Saturation field of competing exchange on the trellis lattice with the diagonals of its squares, J = (0.4, 0.8, −1, 1)

Spins 1/2 sit on the infinite trellis lattice with the diagonals of its squares. Its 2D cell has two sites (A1, A2), and A1(1,0) is A1 shifted by (1,0) cells. Each cell's seven bonds form four symmetry classes:
class 1, J₁ = 0.4: A1–A1(1,0), A2–A2(1,0) (making chains)
class 2, J₂ = 0.8: A1–A2(0,−1), A1–A2(1,−1) (making chains)
class 3, J₃ = −1: A1–A2 (making dimers)
class 4, J₄ = 1: A1–A2(1,0), A1–A2(−1,0) (diagonals, making chains)
H = Σ J Sᵢ·Sⱼ − h Σ Sᶻᵢ counts each bond once, with ħ = 1. Bound h*, the least h at which the fully polarized state is a ground state.

Bounds are rounded outwards (lower ones down, upper ones up). Gaps come from the printed bounds.

Let p₁, p₂, p₃, p₄ average the singlet projector Π = 1/4 − S·S by class, and n average ν = 1/2 − Sᶻ. A cell's energy exceeds the polarized state's by −0.8 p₁ − 1.6 p₂ + p₃ − 2p₄ + 2hn. Since 0 ≤ Πᵢⱼ ≤ νᵢ + νⱼ, and the antiferromagnetic couplings sum to 4.4 at A1, h* ≤ 4.4.

Give a magnon, or one flipped spin, the amplitudes u = 1, 1 on A1, A2, changing sign with each step along the first axis. A bond's Π is then (Δu)²/2, and by class Σ(Δu)² is 2 × 2² = 8, 4, 0 and 2 × 2² = 8. So h* ≥ (0.4 × 8 + 0.8 × 4 + 8)/(2 × 2) = 18/5 = 3.6.

This optimized state lies below the polarized one for h under its entry, by interval arithmetic.
state | h* ≥
one magnon, with Bloch phases (164°, −98°) per cell | 3.657
A search for compact bound states of two, three or four magnons found none that beats one magnon.

Spread the coefficients of −0.8 p₁ − 1.6 p₂ + p₃ − 2p₄ + 2hn over a cluster to make an operator W, perhaps with added terms whose weights cancel over equivalent places. If W ≥ 0, then summing its symmetry copies shows that no state lies below the polarized one, so h* ≤ h. Here is one of 12 clusters tried with tuned weights, the best trade-off of bound and simplicity in its size range:
I, A1 with five of its seven neighbours: A1, A2, A1(1,0), A1(−1,0), A2(0,−1), A2(1,−1)
The table has the best h at which a search by Newton's method certified each, to 0.001, with the number of free weights in brackets.
cluster | sites | equal weights | tuned weights | added pair terms | added three-site terms | gap relative to 3.657 | seconds
I | 6 | 4.658 | 3.658 (5) | 3.658 (9) | 3.658 (17) | 0.027% | 0.5

At h = 3.66, number the sites of I from 1 to 6 and share out these weights evenly:
Π, class 1, total −0.8: −0.21 over 1–3, 1–4; −0.59 over 5–6
Π, class 2, total −1.6: −0.97 over 1–5, 1–6; −0.63 over 3–6, 4–5
Π, class 3, total 1: 1 over 1–2
Π, class 4, total −2: −2 over 2–3, 2–4
ν, total 7.32: 0.76 over 1; 1.96 over 2; 2.53 over 3, 4; 2.07 over 5, 6
With 1 to 6 flipped spins, W's lowest levels are 0.00028, 0.19, 0.93, 2.3, 4.3, 7.3. Interval Cholesky factorization proves W ≥ 0.00028 outside the polarized state, where it vanishes, so h* ≤ 3.66. The table's 3.658 comes from a separate certificate at that h, with the weights tuned to seven decimals.

The best upper bound is the table's entry for I with tuned weights, whose certificate isn't printed. So 3.657 ≤ h* ≤ 3.658. The two sides are only 0.001 apart.